8 repelling beads joined by 7 springs into a tree

Classical beads a to h move in three dimensions. Each of the springs ab, bc, bd, be, bf, bg, bh has the energy r²/2, and each of the 28 pairs of beads adds 1/r, r being their distance. Springs can cross. Enclose the lowest energy E₀.

Bounds are rounded outwards (lower ones down, upper ones up) after allowing for numerical error, which can move even a round value, the best c is rounded down, and energies in other dimensions are rounded up. Unless stated otherwise, gaps come from the printed bounds.

For any w > 0, 1/r ≥ m(w) − wr²/2 with m = (3/2)w^(1/3), and equality at w = 1/r³. Giving each pair a weight w leaves Σ m(w) plus a quadratic form in the positions, with the matrix Ω = L − L(w), where L is the springs' graph Laplacian and L(w) that of the weights. So Ω ⪰ 0 proves E₀ ≥ Σ m(w).

Equal weights. The degrees are 1, 7, 1, 1, 1, 1, 1, 1, and det(λ − L) = λ(λ − 1)⁶(λ − 8). Its lowest nonzero root, 1, must cover the eigenvalue 8w of L(w), so w = 0.125 and E₀ ≥ 20.99.

Paths. There are 7, 21 pairs at graph distances D = 1, 2. Try w = c/D³. By Cauchy–Schwarz a pair's r² is at most D times the sum of r² along a shortest path, so it loads each spring there by c/D², shared equally among such paths. The loads, divided by c, are
ab bc bd be bf bg bh: 1 + 6/4 = 2.5
Loads up to 1 keep Ω ⪰ 0, so c ≈ 0.4000. The unrounded c gives m ≈ 1.1052, 0.5526 and E₀ ≥ 19.34. Testing Ω directly allows c = 0.5333, for 21.28.

Free weights. E is convex in the Gram matrix of the beads, so its minimum in 7 dimensions is easy to find, and its unrounded distances give the best w, here rounded down.
pairs | D | r | w | m | r in 3D
ab bc bd be bf bg bh | 1 | 1.436 | 0.337 | 1.04384 | 1.44–1.46
ac ad ae af ag ah cd ce cf cg ch de df dg dh ef eg eh fg fh gh | 2 | 2.194 | 0.0946 | 0.68347 | 1.71–2.88
Ω has the diagonal 0.095, 4.641, 0.095, 0.095, 0.095, 0.095, 0.095, 0.095, and exact elimination finds only the positive pivots 0.1, 0.03, 0.0007, 0.0006, 0.0006, 0.0005, 0.0004. So E₀ ≥ 21.65. Weights of 14 digits (<0.01 s) give 21.66, and with the best of 150 descents in 3D,
21.66 ≤ E₀ ≤ 22.16.

Relative to the upper bound, the gap is 5.3% with equal weights, 13% with paths, 4.0% with the best c and 2.3% with free weights. The relaxed optimum spans 6 dimensions (numerically), with Σx² = 2.41, 2.41, 2.41, 2.41, 2.41, 2.41 along its principal axes. The trial has Σx² = 5.31, 5.31, 4.15. Of the gap, from unrounded values, under 0.1% is the quadratic form Ω, and the tangents lose over 99.9%, led by the row of ac (99.8%). The best energies found in 1D (30.07) and in 2D (23.30) obey the same bound.